Building Bazley's bound for ¹A₁, ³A₁ and ³B₂ in LiHeH₂⁵⁺ (centred triangle, R = 1.25 bohr)

Two electrons move in the continuum around fixed nuclei: Li, H(1) and H(2) form an equilateral triangle, at a distance R from He at its centre, where R = 1.25. In atomic units Ĥ = h₁ + h₂ + 1/r₁₂, with h = −∇²/2 − 2/r_He − 3/r_Li − 1/r_H(1) − 1/r_H(2). Energies omit the nuclear repulsion, 2·2/1.25 + 6/1.25 + 1/2.165 + 2·3/2.165 ≈ 11.233. The point group is C2v, with He at (0, 0, −0.36), Li at (0, 0, 0.89), H(1) at (0, 1.08, −0.98) and H(2) at (0, −1.08, −0.98). In each of the sectors ¹A₁ (totally symmetric), ³A₁ and ³B₂ (transforming like y), the levels are E₀ ≤ E₁ ≤ …, with each multiplet counted once. Which configurations carry the lower bound on E₀?

Bounds are rounded outwards (lower ones down, upper ones up). Gaps and percentages come from the printed numbers.

The states of h below −1.47 are counted by the eigenvalues above 1 of its Birman–Schwinger kernel. Expanding that in 1540 Sturmians, with a bound on the rest, shows that eigenvalue number 22 is at most 0.98, so there are only 21: 10×a₁ + 5×b₂ + 4×b₁ + 2×a₂. Gaussian orbitals |i⟩ approximate those, and 2×b₁ + 3×a₁ + 2×b₂ more, marked °, allow for correlation. Bounds on their residuals prove h ≥ Σ eᵢ|i⟩⟨i| − 1.47(1 − P), where P projects on all 28. These are the main ones used below, with their radius about the centre of charge, their mean inverse distance from each kind of centre (which shows where they sit) and their e:

orbital | √⟨r²⟩ | ⟨1/r_He⟩ | ⟨1/r_Li⟩ | ⟨1/r_H(1)⟩ | e
1a₁ | 0.957 | 1.01 | 2.74 | 0.51 | −7.180
2a₁ | 0.908 | 2.04 | 1.16 | 0.77 | −5.549
1b₂ | 1.40 | 0.89 | 0.70 | 0.83 | −3.741
3a₁ | 1.7 | 0.94 | 0.63 | 0.84 | −3.211
4a₁ | 1.8 | 0.71 | 0.84 | 0.53 | −2.809
2b₂ | 1.7 | 0.66 | 0.77 | 0.71 | −2.802
5a₁ | 2.1 | 0.69 | 0.78 | 0.48 | −2.501
3b₂ | 2.7 | 0.53 | 0.46 | 0.45 | −1.958
7a₁ | 2.9 | 0.50 | 0.43 | 0.49 | −1.751
11a₁° | 1.9 | 1.20 | 1.31 | 0.53 | −1.267
6b₂° | 2.2 | 0.90 | 0.72 | 0.66 | −0.871
12a₁° | 2.3 | 1.09 | 0.86 | 0.74 | −0.719
13a₁° | 1.9 | 1.23 | 2.30 | 0.51 | −0.307

Without repulsion a configuration has its bare energy, the sum of its e. A state with an electron outside P is only known to lie above −7.180 − 1.47 = −8.650, a ceiling on every bound from these orbitals. Bazley's projection restores part of the repulsion: by Cauchy–Schwarz, 1/r₁₂ is at least the operator that is (Q r₁₂ Q)⁻¹ on a set Q of configurations and 0 elsewhere, so that replacement lowers every level. A bound is set either by an eigenvalue of the matrix inside Q or by something left outside. Q starts from the lowest configuration. Each later step adds the lowest one outside if that holds the bound down, and otherwise the one that gains most at that step. The first few give a certificate: with their bare energies D on a diagonal and a rounded matrix M ≥ Q r₁₂ Q, completing squares in D + M⁻¹ − x leaves as many negative ones as there are eigenvalues below x. That is done with the exact M⁻¹ and shown rounded, without terms under 0.0005, and rounding M and x can leave it a little below the table's row for the same configurations. The conclusions use each table's last row, and not these short certificates.

¹A₁ has 13·14/2 (a₁⊗a₁) + 7·8/2 (b₂⊗b₂) + 6·7/2 (b₁⊗b₁) + 2·3/2 (a₂⊗a₂) = 143 configurations. From above, 256 correlated Gaussians give −12.8714, which leaves 1.4886 to recover from bare (1a₁)².

added to Q | its bare energy | bound set by | E₀ ≥ | recovered
(1a₁)² | −7.180 − 7.180 = −14.360 | Q's matrix | −13.143 | 81.8%
1a₁ 2a₁ | −7.180 − 5.549 = −12.729 | Q's matrix | −13.121 | 83.2%
(2a₁)² | −5.549 − 5.549 = −11.098 | Q's matrix | −13.104 | 84.4%
1a₁ 4a₁ | −7.180 − 2.809 = −9.989 | Q's matrix | −13.088 | 85.4%
1a₁ 13a₁° | −7.180 − 0.307 = −7.487 | Q's matrix | −13.075 | 86.3%
1a₁ 5a₁ | −7.180 − 2.501 = −9.681 | Q's matrix | −13.066 | 86.9%
1a₁ 11a₁° | −7.180 − 1.267 = −8.447 | Q's matrix | −13.054 | 87.7%
all 143 |  | Q's matrix | −12.975 | 93.0%

For the first three, with x = −13.105:

rows of M | rows of M⁻¹, to four decimals | diagonal of D + M⁻¹ − x
0.822  −0.232  0.150 | 1.3075  0.2372  −0.1316 | 0.0525
−0.232  1.164  −0.207 | 0.2372  0.9314  0.1408 | 1.3074
0.150  −0.207  1.117 | −0.1316  0.1408  0.9390 | 2.9460

The quadratic form is about 2.946(v₃ − 0.045v₁ + 0.048v₂)² + 1.301(v₂ + 0.187v₁)² + 0.0010v₁². Outside Q nothing is below 1a₁ 3a₁ at −10.391, so E₀ ≥ −13.105, against the table's −13.104.

³A₁ has 13·12/2 (a₁⊗a₁) + 7·6/2 (b₂⊗b₂) + 6·5/2 (b₁⊗b₁) + 2·1/2 (a₂⊗a₂) = 115 configurations. From above, 256 correlated Gaussians give −11.9615, which leaves 0.7675 to recover from bare 1a₁ 2a₁.

added to Q | its bare energy | bound set by | E₀ ≥ | recovered
1a₁ 2a₁ | −7.180 − 5.549 = −12.729 | Q's matrix | −12.046 | 89.0%
1a₁ 3a₁ | −7.180 − 3.211 = −10.391 | Q's matrix | −12.033 | 90.7%
2a₁ 3a₁ | −5.549 − 3.211 = −8.760 | Q's matrix | −12.024 | 91.9%
2a₁ 5a₁ | −5.549 − 2.501 = −8.050 | Q's matrix | −12.019 | 92.5%
2a₁ 11a₁° | −5.549 − 1.267 = −6.816 | Q's matrix | −12.011 | 93.6%
2a₁ 7a₁ | −5.549 − 1.751 = −7.300 | Q's matrix | −12.010 | 93.7%
2a₁ 12a₁° | −5.549 − 0.719 = −6.268 | Q's matrix | −12.007 | 94.1%
all 115 |  | Q's matrix | −11.989 | 96.4%

For the first three, with x = −12.025:

rows of M | rows of M⁻¹, to four decimals | diagonal of D + M⁻¹ − x
1.463  −0.266  −0.212 | 0.7098  0.0851  0.0747 | 0.0058
−0.266  2.052  0.189 | 0.0851  0.5023  −0.0427 | 2.1363
−0.212  0.189  1.799 | 0.0747  −0.0427  0.5692 | 3.8342

The quadratic form is about 3.834(v₃ + 0.019v₁ − 0.011v₂)² + 2.136(v₂ + 0.040v₁)² + 0.0009v₁². Outside Q nothing is below 1a₁ 4a₁ at −9.989, so E₀ ≥ −12.025, against the table's −12.024.

³B₂ has 13·7 (a₁⊗b₂) + 6·2 (b₁⊗a₂) = 103 configurations. From above, 256 correlated Gaussians give −10.2643, which leaves 0.6567 to recover from bare 1a₁ 1b₂.

added to Q | its bare energy | bound set by | E₀ ≥ | recovered
1a₁ 1b₂ | −7.180 − 3.741 = −10.921 | Q's matrix | −10.337 | 88.9%
1a₁ 3b₂ | −7.180 − 1.958 = −9.138 | Q's matrix | −10.326 | 90.6%
1a₁ 2b₂ | −7.180 − 2.802 = −9.982 | Q's matrix | −10.319 | 91.7%
1a₁ 6b₂° | −7.180 − 0.871 = −8.051 | Q's matrix | −10.314 | 92.4%
2a₁ 2b₂ | −5.549 − 2.802 = −8.351 | Q's matrix | −10.309 | 93.2%
1b₂ 3a₁ | −3.741 − 3.211 = −6.952 | Q's matrix | −10.305 | 93.8%
1b₂ 4a₁ | −3.741 − 2.809 = −6.550 | Q's matrix | −10.304 | 94.0%
all 103 |  | Q's matrix | −10.289 | 96.2%

For the first three, with x = −10.32:

rows of M | rows of M⁻¹, to four decimals | diagonal of D + M⁻¹ − x
1.711  −0.322  −0.323 | 0.6178  0.0705  0.1065 | 0.0168
−0.322  2.664  0.105 | 0.0705  0.3843  −0.0097 | 1.5663
−0.323  0.105  1.805 | 0.1065  −0.0097  0.5736 | 0.9116

The quadratic form is about 1.566(v₂ + 0.045v₁ − 0.006v₃)² + 0.912(v₃ + 0.117v₁)² + 0.0011v₁². Outside Q nothing is below 2a₁ 1b₂ at −9.290, so E₀ ≥ −10.32, against the table's −10.319.

Taking out of the full Q every configuration with an orbital of one symmetry lowers the bounds by:

orbitals | ¹A₁ | ³A₁ | ³B₂
a₁ | 1.385 (to bare (1a₁)²) | 0.740 (to bare 1a₁ 2a₁) | 0.632 (to bare 1a₁ 1b₂)
b₂ | 0.014 | 0.002 | 0.632 (to bare 1a₁ 1b₂)
b₁ | 0.015 | 0.002 | 0.001
a₂ | under 0.001 | under 0.001 | 0.001

The full bounds took 23 s. In the vector that attains each (uncertified), the slack comes from the projected repulsion and from replacing h by e. Those two parts reach from the unrounded bound up to that vector's own true energy, and so need not add up to the gap to the Gaussians' upper bound. That gap is also given relative to the ionization energy (the ion's ground energy, from a separate trial function, less this level's upper bound: −7.170 + 12.871 = 5.701 for ¹A₁, −7.170 + 11.961 = 4.791 for ³A₁, −7.170 + 10.264 = 3.094 for ³B₂).

sector | leading weights | true − projected repulsion | ⟨h₁ + h₂⟩ − bare | gap
¹A₁ | (1a₁)² 0.936, 1a₁ 2a₁ 0.053, (2a₁)² 0.0046 | 1.3512 − 1.2506 = 0.1006 | 0.0199 | 0.1036 (1.8%)
³A₁ | 1a₁ 2a₁ 0.995, 1a₁ 3a₁ 0.0026, 2a₁ 3a₁ 0.00061 | 0.7381 − 0.7257 = 0.0124 | 0.0164 | 0.0275 (0.57%)
³B₂ | 1a₁ 1b₂ 0.976, 1a₁ 2b₂ 0.018, 1a₁ 3b₂ 0.0033 | 0.6130 − 0.6028 = 0.0102 | 0.0162 | 0.0247 (0.80%)